How much charge puts SH¹⁶⁺'s 1sσ level at −1250/9?

An electron in ℝ³ has H = −½Δ − λ(16/r_A + 1/r_B) in atomic units, with A and B fixed 0.12 apart. 1sσ is the lowest level with axial angular momentum 0. We enclose the coupling λ at which its energy is −1250/9.

Bounds are rounded outwards (lower ones down, upper ones up), and the denominator ⟨P·WP⟩ is rounded down. Gaps come from the printed bounds.

Put ξ = (r_A+r_B)/0.12, η = (r_B−r_A)/0.12 and ψ = e^(−ξ)P(ξ,η). Times 2r_Ar_B, the equation becomes LP = λWP, with W = 2.04ξ + 1.8η ≥ 0.24 and
LP = −(ξ²−1)(P_ξξ − 2P_ξ) − 2ξ(P_ξ − P) − (1−η²)(P_ηη − P) + 2ηP_η.
L is symmetric for the weight e^(−2ξ), under which ξ and η are independent, with ⟨ξ⟩ = 3/2, ⟨ξ²⟩ = 5/2, ⟨η²⟩ = 1/3, ⟨η⁴⟩ = 1/5, ⟨η⁶⟩ = 1/7, ⟨η⁸⟩ = 1/9 and ⟨η¹⁰⟩ = 1/11.

λ is the lowest eigenvalue of this problem, and Temple's bound needs a floor ρ under the second. The values of 1/λ are the eigenvalues of the attraction relative to −½Δ + 1250/9. For one charge Z they are (3/50)Z times 1 (once), 1/2, 1/3, …, from hydrogen's levels at m = 0. By Weyl's inequality, the sum's second is at most A's second plus B's first. So 1/λ₂ ≤ (24/25)(1/2) + (3/50)(1), and ρ = 50/27 will do. Adding the two top ones already gives λ ≥ 50/51.

L acts as
L(1) = 1 + 2ξ − η²,
L(η) = 3η + 2ξη − η³,
L(η²) = −2 + 7η² + 2ξη² − η⁴,
L(η³) = −6η + 13η³ + 2ξη³ − η⁵,
so P = 14 + 13η + 7η² + 2η³ has LP = 28ξ + 27η + 26ξη + 35η² + 14ξη² + 13η³ + 4ξη³ − 7η⁴ − 2η⁵ and WP = 28.56ξ + 25.2η + 26.52ξη + 23.4η² + 14.28ξη² + 12.6η³ + 4.08ξη³ + 3.6η⁴.
Then ⟨P·LP⟩/⟨P·WP⟩ ≈ 1362.203/1346.900, the mean, is between 1.01136 and 1.01137, so λ ≤ 1.01137. The residual f = LP − 1.01WP is
−0.8456ξ + 1.548η − 0.7852ξη + 11.366η² − 0.4228ξη² + 0.274η³ − 0.1208ξη³ − 10.636η⁴ − 2η⁵.
Averaged over η, f² is about 4.203 − 3.926ξ + 1.235ξ², and its exact coefficients give ⟨f²⟩ ≤ 1.41. The variance is at most ⟨f²/W⟩/⟨P·WP⟩, and W ≥ 0.24 puts that under 1.41/(0.24×1346.900) ≤ 0.00437. Temple's bound, mean − variance/(ρ − mean), is λ ≥ 1.01136 − 0.00437/(50/27 − 1.01137) ≥ 1.0061.

Goerisch's device recovers what W ≥ 0.24 wastes: for any polynomial w, ⟨f²/W⟩ ≤ 2⟨fw⟩ − ⟨Ww²⟩ + ⟨(f−Ww)²⟩/0.24. From 5.88 at w = 0, the best w of degrees (0,1) in ξ and η gives 5.81 (λ ≥ 1.00622), (1,2) gives 4.31 (λ ≥ 1.00755), (1,4) gives 1.02 (λ ≥ 1.01045), (2,6) gives 0.726 (λ ≥ 1.01071) and (4,8) gives 0.636 (λ ≥ 1.01079).

At w = 0, dropping any term but the 14 from 14 + 13η + 7η² + 2η³ leaves only λ ≤ 1.17 without 13η, [0.20, 1.04] without 7η² and [0.929, 1.014] without 2η³.

Lehmann's method maximizes Temple's bound over all P of given degrees in ξ and η, still with ρ = 50/27. The small w has the same degrees as P, and the large w, which the gap refers to, one more in ξ and two more in η. Each row raises whichever degree turns out to help more.
degrees | λ ≥ (small w) | λ ≥ (large w) | λ ≤ | gap/λ | time
(0,0) | none | 0.655 | 1.199 | 54% | 1 ms
(0,1) | 0.737 | 0.981 | 1.032 | 5.0% | 2 ms
(0,2) | 0.9866 | 1.0073 | 1.0123 | 0.49% | 3 ms
(0,3) | 1.00883 | 1.01087 | 1.01132 | 0.044% | 4 ms
(0,4) | 1.01013 | 1.01110 | 1.01129 | 0.019% | 6 ms
(1,4) | 1.011123 | 1.011217 | 1.011246 | 0.0029% | 20 ms
(2,4) | 1.0112114 | 1.0112346 | 1.0112434 | 0.00087% | 40 ms
(2,5) | 1.0112277 | 1.0112392 | 1.0112431 | 0.00039% | 50 ms
(3,5) | 1.01123995 | 1.01124206 | 1.01124286 | 7.9×10⁻⁵% | 90 ms

By scaling, charges 16 and 1 at the distance 0.12λ have the energy (−1250/9)/λ². By the virial theorem, distance times energy falls as they part, so SH¹⁶⁺ at 0.12 has 1sσ above (−1250/9)/1.011242 ≥ −137.4.